Weighted clusters for the spin-1 bilinear-biquadratic model on a planar tiling (3.4.3.4; 3.4.8.4; 4.8.4.8), J = (0.3, 1, 0.8), b = 0.8

Spins 1 sit on an infinite planar tiling with the polygons (3.4.3.4; 3.4.8.4; 4.8.4.8) around its vertices. Its 2D cell has ten sites (A1, A2, B1 to B4, C1 to C4), and B3(0,−1) is B3 shifted by (0,−1) cells. Each cell's 20 bonds form three symmetry classes:
class 1, J₁ = 0.3: A1–B1, A1–B2, A1–B3(0,−1), A1–B4(0,−1), A2–B1, A2–B2(1,0), A2–B3, A2–B4(1,0) (making a connected net)
class 2, J₂ = 1: B1–C1, B1–C3, B2–C3, B2–C4, B3–C1, B3–C2, B4–C2, B4–C4 (making octagons)
class 3, J₃ = 0.8: C1–C2, C1–C3, C2–C4, C3–C4 (making squares)
H = Σ J [Sᵢ·Sⱼ + b (Sᵢ·Sⱼ)²] counts each bond once, with b = 0.8 and ħ = 1. Bound the ground-state energy per site, e.

Bounds are rounded outwards (lower ones down, upper ones up). Unless stated otherwise, gaps and percentages come from the printed numbers.

Let c₁, c₂, c₃ be the means of ⟨S·S⟩ over each class and q₁, q₂, q₃ those of ⟨(S·S)²⟩ over each class. Then e = 0.24 c₁ + 0.8 c₂ + 0.32 c₃ + 0.192 q₁ + 0.64 q₂ + 0.256 q₃. One bond has S·S = −2, −1, 1 at total spin 0, 1, 2, with levels 0.36, −0.06, 0.54 in class 1; 1.2, −0.2, 1.8 in class 2; 0.96, −0.16, 1.44 in class 3. Term by term, e ≥ −(4/5) × 0.06 − (4/5) × 0.2 − (2/5) × 0.16 = −0.2720.

Any state bounds e from above. These repeat a unit along the given cell vectors, perhaps with commuting or disjoint gates on top, so that interval arithmetic can evaluate them on the infinite lattice.
optimized unit | repeated by | e ≤
ten unentangled spins | (1,0) (0,1) | 0.9384
two 10-site clusters | (1,0) (0,2) | 0.4726
two 10-site clusters joined by four 3-site gates | (1,0) (0,2) | 0.4623

For Anderson's cluster bound, spread one cell's total couplings, 2.4 for c₁, 8 for c₂, 3.2 for c₃, 1.92 for q₁, 6.4 for q₂ and 2.56 for q₃, over the matching terms in a cluster, to make an operator W. Averaged over its symmetry copies, ⟨W⟩ = 10e in the ground state, so e ≥ λ/10 for its lowest eigenvalue λ. The weights can be tuned, and other terms added with weights that cancel over equivalent places, since neither changes that average. These are five of 37 clusters tried with tuned weights, each the best trade-off of bound and simplicity in its size range, except IV, picked as a weaker contrast:
I, a class-1 bond with three of its six neighbours: A1, B1, C3, B2, C1
II, C1 with its four neighbours and one further site: C1, B1, B3, A2, C2, C3
III, a class-2 bond with its five neighbours and one further site: B1, C1, C3, C2, B3, A2, A1, B2
IV, a class-3 square with two of its four neighbours and two further sites: C1, C2, C4, C3, B2, B3, A1, A2
V, B1 with its four neighbours and five further sites: B1, C1, C3, C2, C4, B4, A1, A2, B2, B3

The table has certified lower bounds on e, with the number of free weights in brackets. The gap is from a row's best bound to the best trial state's energy, relative to 0.9884, that state's depth below the infinite-temperature energy 544/375.
cluster | sites | bonds by class | equal weights | tuned weights | added pair terms | added four-site terms | gap | seconds
I | 5 | 2+3+1 | 0.1218 | 0.2181 (6) | none free | 0.2181 (7) | 25% | 0.2
II | 6 | 2+4+2 | 0.1769 | 0.3455 (2) | none free | none free | 12% | 0.2
III | 8 | 4+5+2 | 0.2884 | 0.3836 (16) | 0.3936 (32) | 0.3958 (106) | 6.7% | 19
IV | 8 | 2+4+4 | 0.1643 | 0.2195 (6) | 0.2196 (10) | 0.2491 (26) | 22% | 2
V | 10 | 4+8+4 | 0.3942 | 0.4016 (12) | 0.4059 (26) | not run | 5.7% | 27
On V, tuned weights close 11% of the gap from 0.3942 and added pair terms 6.3%. The 6 sites of II beat the 8 of IV by 0.0964.

Number the sites of V from 1 to 10. Each row's terms share its weight evenly.
for | terms | equal weight | mean in a ground state of that W | tuned weight
c₁ | 1–7, 1–8 | 1.2 | −0.659 | 1.48
c₁ | 7–9, 8–10 | 1.2 | −0.663 | 0.92
c₂ | 1–2, 1–3 | 2 | −0.641 | 3.31
c₂ | 2–10, 3–9 | 2 | −0.643 | 2.66
c₂ | 4–6, 5–6 | 2 | −0.729 | 1.02
c₂ | 4–10, 5–9 | 2 | −0.695 | 1.01
c₃ | 2–3 | 0.8 | −0.621 | 1.02
c₃ | 2–4, 3–5 | 1.6 | −0.555 | 1.62
c₃ | 4–5 | 0.8 | −0.515 | 0.56
q₁ | 1–7, 1–8 | 0.96 | 1.175 | 1.16
q₁ | 7–9, 8–10 | 0.96 | 1.180 | 0.76
q₂ | 1–2, 1–3 | 1.6 | 1.174 | 2.66
q₂ | 2–10, 3–9 | 1.6 | 1.174 | 2.21
q₂ | 4–6, 5–6 | 1.6 | 1.143 | 0.86
q₂ | 4–10, 5–9 | 1.6 | 1.156 | 0.67
q₃ | 2–3 | 0.64 | 1.171 | 0.77
q₃ | 2–4, 3–5 | 1.28 | 1.193 | 1.3
q₃ | 4–5 | 0.64 | 1.204 | 0.49
Equal weights let c₂ be −0.729 on 4–6 but −0.641 on the equivalent 1–2. Tuning gives these two terms the weights 0.51 and 1.7, and both means become −0.675 in a mixture of the tuned W's lowest states. For total Sᶻ = 0, 1, 2, 3, 4, W's lowest levels are 4.0164, 4.0164, 4.1829, 4.7488, 5.9888, and no other sector goes below the least of them. With these rounded weights, interval Cholesky factorization proves W ≥ 4.0163, so e ≥ 0.4016.

That optimum still tells apart operators that the lattice makes equivalent. Added terms equalize the sets (a), (b) and (c) in turn, each the best of up to four tried, using three of the 14 further free weights.
set | added terms | mean just before its turn | weight
(a) | S·S on 6–7, 6–8 | −0.024 | 0.23
(a) | S·S on 7–10, 8–9 | −0.116 | −0.23
(b) | (S·S)² on 6–7, 6–8 | 1.354 | 0.25
(b) | (S·S)² on 7–10, 8–9 | 1.280 | −0.25
(c) | S·S on 2–7, 3–8 | −0.123 | 0.17
(c) | S·S on 4–8, 5–7 | −0.176 | −0.17
The 18 earlier weights are now 1.55, 0.85, 3.41, 2.63, 0.99, 0.97, 1.06, 1.58, 0.56, 1.13, 0.79, 2.67, 2.2, 0.76, 0.77, 0.84, 1.29, 0.43. With this rounding, W ≥ 4.0390, so e ≥ 0.4039, a gain of 0.0023. With unrounded weights, the three steps bring 34%, 45% and 21% of the gain. The table's 0.4059 comes from a separate certificate, with all 26 free weights tuned to seven decimals.

The best lower bound is the table's entry for V with added pair terms, whose certificate isn't printed. So 0.4059 ≤ e ≤ 0.4623, which is 0.4761 to 0.5325 below the unentangled state's 0.9384. Diagonalizing 10 sites with periods (1,0) (0,1) gives an uncertified 0.4409.
uncertified mean | optimum of cluster V | best trial state | difference × coefficient in e
c₁ | −0.6097 | −0.5285 | 0.0195
c₂ | −0.6744 | −0.6711 | 0.0026
c₃ | −0.5782 | −0.5937 | −0.0050
q₁ | 1.1901 | 1.3716 | 0.0348
q₂ | 1.1632 | 1.1688 | 0.0036
q₃ | 1.1870 | 1.1897 | 0.0007
The last column adds up to 0.0562, which differs from cluster V's gap of 0.0564 owing to rounding.

Retuning cluster III, without added terms, at other values of b gives these bounds, beside some of its uncertified means:
b | e ≥ | q₁ | q₂ | q₃
0.2 | −0.7135 | 2.16 | 1.51 | 1.24
0.4 | −0.3026 | 2.02 | 1.38 | 1.23
0.6 | 0.0566 | 1.30 | 1.23 | 1.20
1 | 0.6960 | 1.15 | 1.11 | 1.15
1.2 | 0.9986 | 1.12 | 1.08 | 1.12
1.6 | 1.5857 | 1.08 | 1.05 | 1.08
Used as a trial state at another b, the original ground state has energy e + (0.24 q₁ + 0.8 q₂ + 0.32 q₃)(b − 0.8), which can't be below that row's bound. Since e ≤ 0.4623, b = 1.6 gives 0.24 q₁ + 0.8 q₂ + 0.32 q₃ ≥ (1.5857 − 0.4623)/0.8 ≥ 1.404 and b = 0.4 gives 0.24 q₁ + 0.8 q₂ + 0.32 q₃ ≤ (−0.3026 − 0.4623)/(−0.4) ≤ 1.913.